Relaxation rate of a birth–death process with mate-limited reproduction

A count n = 0, 1, 2, … rises by one at rate b(n) = 20/(n² + 4) + 0.5n²/(n + 2) (cooperatively repressed production + mate-limited reproduction) and falls by one at rate d(n) = n (decay). Bound the generator's gap Δ, with no cut-off on n.

Bounds are rounded outwards (lower ones down, upper ones up), and the constant B in Hardy's inequality is rounded up. Percentages come from the printed bounds.

For any observable f, the differences f(n+1) − f(n) decay under a tridiagonal matrix whose row n is −d(n), a(n) = b(n) + d(n+1), −b(n+1). Constants drop out, so its lowest level is Δ. A positive trial vector with successive ratios v(n) gives Chen's Barta-type bound Δ ≥ inf κ(n), κ = a(n) − d(n)/v(n−1) − b(n+1)v(n).
With v = 1, κ = (n⁶ + 7n⁵ + 29n⁴ + 153n³ + 590n² + 860n + 440)/[2(n + 3)(n + 2)(n² + 4)(n² + 2n + 5)], and runs 11/6, 13/6, 1.56, 1.11, 0.858, 0.725, …. Its infimum is the limit n → ∞, so Δ ≥ 1/2.
With v = 6/5, κ = (n⁷ + 16n⁶ + 82n⁵ + 236n⁴ + 981n³ + 3988n² + 5376n + 1800)/[15(n + 3)(n + 2)(n² + 4)(n² + 2n + 5)], and runs 1, 26/15, 1.41, 74/65, 1.03, 1.01, …. Its least value is at n = 0, so Δ ≥ 1.

From π(n+1)/π(n) = b(n)/d(n+1), the equilibrium π runs 0.026, 0.131, 0.273, 0.273, 0.166, 0.078, 0.032, 0.013, 0.0049, …, with median 3. Hardy's inequality gives Δ ≥ 1/(4B), where B is the largest product of a tail's probability and the resistance Σ1/(πb) between it and the median. From the unrounded π, the largest on each side are 0.4303 × 1.221 for n ≤ 2 and 0.1303 × 4.077 for n ≥ 5. So Δ ≥ 1/(4 × 0.532) ≥ 0.469.

To force κ ≥ x, take p(n) = b(n+1)v(n) from the pivots p(n) = a(n) − x − b(n)d(n)/p(n−1). Long values of b, d and a are shown to five digits, but used unrounded:
n | b | d | a | p at x = 1.16, rounded down | at 1.17, up
0 | 5 | 0 | 6 | 4.84 | 4.83
1 | 25/6 | 1 | 37/6 | 4.145 | 4.135
2 | 3 | 2 | 6 | 3.392 | 3.379
3 | 317/130 | 3 | 837/130 | 3.121 | 3.104
4 | 7/3 | 4 | 22/3 | 3.182 | 3.157
5 | 1005/406 | 5 | 3441/406 | 3.425 | 3.385
6 | 2.75 | 6 | 9.75 | 3.772 | 3.706
7 | 2957/954 | 7 | 11.100 | 4.187 | 4.076
8 | 297/85 | 8 | 1062/85 | 4.657 | 4.467
9 | 1465/374 | 9 | 5205/374 | 5.187 | 4.856
10 | 170/39 | 10 | 599/39 | 5.795 | 5.213
11 | 3129/650 | 11 | 16.814 | – | 5.487
12 | 1367/259 | 12 | 4734/259 | – | 5.566
13 | 5.7489 | 13 | 19.749 | – | 5.152
14 | 6.225 | 14 | 21.225 | – | 3.14
15 | 6.7050 | 15 | 22.705 | – | −10.49
As p(10) ≥ (6/5)b(11), continue with v = 6/5. Then κ(11 + j) − 1.16 ≥ (5j⁷ + 378j⁶ + 12044j⁵ + 208280j⁴ + 2090515j³ + 11987262j² + 35337556j + 38785000)/[75(j + 14)(j + 13)(j² + 22j + 125)(j² + 24j + 148)] ≥ 0, so Δ ≥ 1.16. The pivot −10.49 shows that a finite block has a level at or below 1.17, so Δ ≤ 1.17.

The same two tests, with x optimized:
pivots kept | tail v | Δ ≥ | Δ ≤ | width over the best upper bound | seconds
4 | 9/7 | 1.03 | 2.20 | 100.3% | 0.2
7 | 5/4 | 1.131 | 1.40 | 23% | 0.2
11 | 7/6 | 1.1637 | 1.199 | 3.0% | 0.2
14 | 10/9 | 1.16639 | 1.1733 | 0.59% | 0.2
18 | 11/10 | 1.16652 | 1.16730 | 0.067% | 0.2
21 | 11/10 | 1.16655 | 1.16670 | 0.013% | 0.2
25 | 11/10 | 1.16656 | 1.16658 | 0.0017% | 0.2

So 1.16656 ≤ Δ ≤ 1.16658, a width of 0.0017% of the upper bound. Hardy reaches 40% of that bound, and v = 6/5 reaches 86%. The test function n has ⟨b⟩/Var n ≈ 2.90/2.25, about 1.10 times that bound (uncertified).